A ladder of bounds on the lowest ¹Σ⁺, ³Σ⁺ and ³Π levels of He₄H₂⁸⁺ (line, R = 1.25 bohr)

Two electrons move in the continuum around fixed nuclei: He(1), He(2), H(1), He(3), He(4) and H(2) lie on a line in that order, with spacing R, where R = 1.25. In atomic units Ĥ = h₁ + h₂ + 1/r₁₂, with h = −∇²/2 − 2/r_He(1) − 2/r_He(2) − 1/r_H(1) − 2/r_He(3) − 2/r_He(4) − 1/r_H(2). Energies omit the nuclear repulsion, 3·2/1.25 + 2·4/1.25 + 3·2/2.5 + 4/2.5 + 1/3.75 + 2·4/3.75 + 2/5 + 4/5 + 2/6.25 = 19.12. The point group is C∞v, of whose rotations about the z axis only multiples of 45° are used to sort the states. In each of the sectors ¹Σ⁺ (totally symmetric), ³Σ⁺ and ³Π (transforming like x), the levels are E₀ ≤ E₁ ≤ …, with each multiplet counted once. Enclose E₀.

Bounds are rounded outwards (lower ones and ρ down, upper ones up). Percentage gaps come from the printed numbers.

The simplest bound unites the centres. With the hydrogen-like g_A = −∇²/2 − 10/r_A, h = (1/5)g_He(1) + (1/5)g_He(2) + (1/10)g_H(1) + (1/5)g_He(3) + (1/5)g_He(4) + (1/10)g_H(2), so dropping the repulsion and filling each g's shells gives at least −100 for singlets (1s²) and −62.5 for triplets (1s 2s). The states of h below −2.26 are counted by the eigenvalues above 1 of its Birman–Schwinger kernel. Expanding that in 3036 Sturmians, with a bound on the rest, shows that eigenvalue number 24 is at most 0.996, so there are only 23: 9×σ + 5×π + 2×δ. Gaussian orbitals |i⟩ approximate those, and 4×σ + 2×π more allow for correlation. Bounds on their residuals prove h ≥ Σ eᵢ|i⟩⟨i| − 2.26(1 − P), where P projects on all 31. These are the main ones used below, with their radius about the centre of charge, their mean inverse distance from each kind of centre (which shows where they sit) and their e:

orbital | √⟨r²⟩ | ⟨1/r_He(1)⟩ | ⟨1/r_He(2)⟩ | ⟨1/r_H(1)⟩ | ⟨1/r_He(3)⟩ | ⟨1/r_He(4)⟩ | ⟨1/r_H(2)⟩ | e
1σ | 1.49 | 0.28 | 0.44 | 0.74 | 1.71 | 1.15 | 0.48 | −6.319
2σ | 1.96 | 0.97 | 1.82 | 0.76 | 0.46 | 0.36 | 0.23 | −6.021
3σ | 1.98 | 0.39 | 0.44 | 0.75 | 1.00 | 1.46 | 0.61 | −5.283
4σ | 2.44 | 1.45 | 0.87 | 0.70 | 0.59 | 0.45 | 0.28 | −4.755
1π | 1.8 | 0.33 | 0.49 | 0.67 | 0.72 | 0.53 | 0.34 | −3.796
2π | 2.2 | 0.48 | 0.65 | 0.54 | 0.51 | 0.46 | 0.31 | −3.452

¹Σ⁺ has 13·14/2 (σ⊗σ) + 7·8/2 (π⊗π) + 2·3/2 (δ⊗δ) = 122 configurations. ³Σ⁺ has 13·12/2 (σ⊗σ) + 7·6/2 (π⊗π) + 2·1/2 (δ⊗δ) = 100 configurations. ³Π has 13·7 (σ⊗π) + 7·2 (π⊗δ) = 105 configurations. Without repulsion a configuration has its bare energy, the sum of its e. A state with an electron outside P is only known to lie above −6.319 − 2.26 = −8.579, a ceiling on every bound from these orbitals. Bazley's projection restores part of the repulsion: by Cauchy–Schwarz, 1/r₁₂ is at least the operator that is (Q r₁₂ Q)⁻¹ on a set Q of configurations and 0 elsewhere, so that replacement lowers every level.

Alone in Q, a configuration is lifted by 1/⟨r₁₂⟩, which is less than its true ⟨1/r₁₂⟩, while the others stay at their bare energies. The lowest few are:

sector | configuration | bare | ⟨r₁₂⟩ | bare + 1/⟨r₁₂⟩ | ⟨1/r₁₂⟩
¹Σ⁺ | (1σ)² | −6.319 − 6.319 = −12.638 | 1.298 | −11.87 | 1.10
¹Σ⁺ | 1σ 2σ | −6.319 − 6.021 = −12.340 | 2.656 | −11.96 | 0.533
¹Σ⁺ | (2σ)² | −6.021 − 6.021 = −12.042 | 1.406 | −11.33 | 1.11
¹Σ⁺ | 1σ 3σ | −6.319 − 5.283 = −11.602 | 1.446 | −10.91 | 1.10
³Σ⁺ | 1σ 2σ | −6.319 − 6.021 = −12.340 | 3.066 | −12.01 | 0.361
³Σ⁺ | 1σ 3σ | −6.319 − 5.283 = −11.602 | 1.939 | −11.09 | 0.619
³Σ⁺ | 2σ 3σ | −6.021 − 5.283 = −11.304 | 3.221 | −10.99 | 0.389
³Σ⁺ | 1σ 4σ | −6.319 − 4.755 = −11.074 | 3.108 | −10.75 | 0.411
³Π | 1σ 1π | −6.319 − 3.796 = −10.115 | 2.067 | −9.63 | 0.584
³Π | 2σ 1π | −6.021 − 3.796 = −9.817 | 2.632 | −9.44 | 0.455
³Π | 1σ 2π | −6.319 − 3.452 = −9.771 | 2.656 | −9.39 | 0.469
³Π | 2σ 2π | −6.021 − 3.452 = −9.473 | 2.482 | −9.07 | 0.533

With Q made of all configurations of the lowest orbitals (140 s in all), each sector's first two levels are bounded as follows:

orbitals | size of Q in ¹Σ⁺ | E₀ ≥ | E₁ ≥ | size of Q in ³Σ⁺ | E₀ ≥ | E₁ ≥ | size of Q in ³Π | E₀ ≥ | E₁ ≥
1 | 1 | −12.340 | −12.042 | 0 | −12.340 | −11.602 | 0 | −10.115 | −9.817
2 | 3 | −12.036 | −11.717 | 1 | −12.014 | −11.602 | 0 | −10.115 | −9.817
3 | 6 | −12.023 | −11.694 | 3 | −12.002 | −11.092 | 0 | −10.115 | −9.817
4 | 10 | −12.020 | −11.676 | 6 | −11.996 | −11.085 | 0 | −10.115 | −9.817
7 | 16 | −12.019 | −11.655 | 10 | −11.995 | −11.074 | 5 | −9.771 | −9.628
11 | 31 | −12.017 | −11.641 | 22 | −11.994 | −11.069 | 14 | −9.630 | −9.445
23 | 63 | −12.017 | −11.633 | 47 | −11.994 | −11.068 | 55 | −9.619 | −9.436
27 | 90 | −12.016 | −11.622 | 71 | −11.993 | −11.064 | 78 | −9.618 | −9.436
31 | 122 | −12.015 | −11.610 | 100 | −11.993 | −11.063 | 105 | −9.616 | −9.435

For a normalized ψ of K symmetrized correlated Gaussians, λ = ⟨Ĥ⟩ is an upper bound and r = (Ĥ − λ)ψ is the residual. If λ < ρ ≤ E₁, then (Ĥ − E₀)(Ĥ − ρ) ≥ 0, which gives Temple's E₀ ≥ λ − ‖r‖²/(ρ − λ). Even with half its kinetic energy, h is certified to stay above −10.7. So with T the electrons' kinetic energy and any s > 0, Ĥ + c ≥ (T + s)/2 for c = 21.4 + s/2. Dividing the product by Ĥ + c discounts the residual's short wavelengths, and gives the weighted bound E₀ ≥ λ − μ(ρ + c)/(ρ − λ) for a certified μ ≥ 2⟨r|(T + s)⁻¹|r⟩. Both norms are rounded up far enough to cover the rounding of λ.

¹Σ⁺ has ρ = −11.61, s = 5 and c = 23.9:

K | λ | ‖r‖² | μ | Temple's bound | weighted bound | seconds
4 | −11.661 | 10.5 | 0.356 | −217.6 | −97.451 | 0.2
8 | −11.834 | 8.70 | 0.214 | −50.7 | −23.576 | 0.5
16 | −11.932 | 6.56 | 0.0818 | −32.4 | −15.055 | 1.2
32 | −11.971 | 4.44 | 0.0321 | −24.3 | −13.064 | 2.5
64 | −11.984 | 2.53 | 0.00857 | −18.75 | −12.266 | 6.3
128 | −11.9880 | 1.22 | 0.00134 | −15.22 | −12.0316 | 15
256 | −11.98856 | 0.503 | 0.000149 | −13.32 | −11.99340 | 61

In the last row ρ − λ = 0.37856, so the weighted bound subtracts 0.000149·12.29/0.37856 ≤ 0.00484.

³Σ⁺ has ρ = −11.063, s = 5 and c = 23.9:

K | λ | ‖r‖² | μ | Temple's bound | weighted bound | seconds
4 | −11.657 | 10.5 | 0.354 | −29.4 | −19.308 | 0.1
8 | −11.827 | 8.70 | 0.208 | −23.3 | −15.322 | 0.3
16 | −11.922 | 6.09 | 0.0764 | −19.02 | −13.064 | 0.7
32 | −11.957 | 3.98 | 0.0231 | −16.41 | −12.289 | 1.5
64 | −11.9671 | 2.11 | 0.00485 | −14.31 | −12.0360 | 4.7
128 | −11.9690 | 0.939 | 0.000741 | −13.01 | −11.9795 | 15
256 | −11.96929 | 0.406 | 8.13×10⁻⁵ | −12.418 | −11.97045 | 58

In the last row ρ − λ = 0.90629, so the weighted bound subtracts 8.13×10⁻⁵·12.837/0.90629 ≤ 0.00116.

³Π has ρ = −9.435, s = 5 and c = 23.9 (its Gaussians also reach ³Φ, which Bazley's bound puts above −8.579):

K | λ | ‖r‖² | μ | Temple's bound | weighted bound | seconds
4 | −9.370 | 5.56 | 0.234 | no bound | no bound | 0.2
8 | −9.489 | 4.35 | 0.113 | −90.1 | −39.759 | 0.4
16 | −9.549 | 3.05 | 0.0516 | −36.4 | −16.097 | 1.0
32 | −9.577 | 2.12 | 0.0193 | −24.6 | −11.544 | 2.6
64 | −9.586 | 1.31 | 0.00589 | −18.27 | −10.151 | 7.0
128 | −9.589 | 0.671 | 0.00121 | −13.95 | −9.703 | 29
256 | −9.5895 | 0.310 | 0.000215 | −11.60 | −9.6097 | 110

In the last row ρ − λ = 0.1545, so the weighted bound subtracts 0.000215·14.465/0.1545 ≤ 0.0202.

Here are the lower bounds together. In brackets is each one's gap to the best upper bound, relative to the ionization energy (the ion's ground energy, from a separate trial function, less this level's upper bound: −6.306 + 11.988 = 5.682 for ¹Σ⁺, −6.306 + 11.969 = 5.663 for ³Σ⁺, −6.306 + 9.589 = 3.283 for ³Π).

method | ¹Σ⁺ | ³Σ⁺ | ³Π
united centres | −100 (1549%) | −62.5 (892%) | −62.5 (1612%)
bare | −12.638 (11%) | −12.340 (6.5%) | −10.115 (16%)
Bazley, one configuration | −12.340 (6.2%) | −12.014 (0.79%) | −9.817 (6.9%)
Bazley, 31 orbitals | −12.015 (0.47%) | −11.993 (0.42%) | −9.616 (0.81%)
Temple | −13.32 (23%) | −12.418 (7.9%) | −11.60 (61%)
weighted | −11.99340 (0.085%) | −11.97045 (0.020%) | −9.6097 (0.62%)
E₀ ∈ | [−11.99340, −11.98856] | [−11.97045, −11.96929] | [−9.6097, −9.5895]

³Σ⁺ − ¹Σ⁺ is in [0.01811, 0.02411], and the first row whose bound on ³Σ⁺ proves that order is "weighted". ³Π − ¹Σ⁺ is in [2.37886, 2.40390], and the first row whose bound on ³Π proves that order is "bare". Adding 19.12 for the centres puts ¹Σ⁺ above 7.126, at least 11.126 above separated ground-state He⁺ + He⁺ + He²⁺ + He²⁺ + H⁺ + H⁺ (−2 − 2 = −4). Adding 19.12 for the centres puts ³Σ⁺ above 7.149, at least 11.149 above separated ground-state He⁺ + He⁺ + He²⁺ + He²⁺ + H⁺ + H⁺. The lowest triplet is ³Σ⁺, as the same methods give ³Π ≥ −9.6097, ³Δ ≥ −8.598 and at least −8.579 in every other sector. The last trial functions have these means, which are not bounds (Σ runs over the electrons, and equivalent centres are averaged):

state | kinetic energy | r₁₂ | 1/r₁₂ | Σ1/r_He(1) | Σ1/r_He(2) | Σ1/r_H(1) | Σ1/r_He(3) | Σ1/r_He(4) | Σ1/r_H(2)
¹Σ⁺ | 4.126 | 3.12 | 0.369 | 1.262 | 2.185 | 1.458 | 2.127 | 1.578 | 0.720
³Σ⁺ | 4.239 | 3.23 | 0.338 | 1.307 | 2.232 | 1.411 | 2.085 | 1.583 | 0.719
³Π | 3.277 | 2.72 | 0.436 | 0.748 | 1.123 | 1.367 | 2.141 | 1.580 | 0.751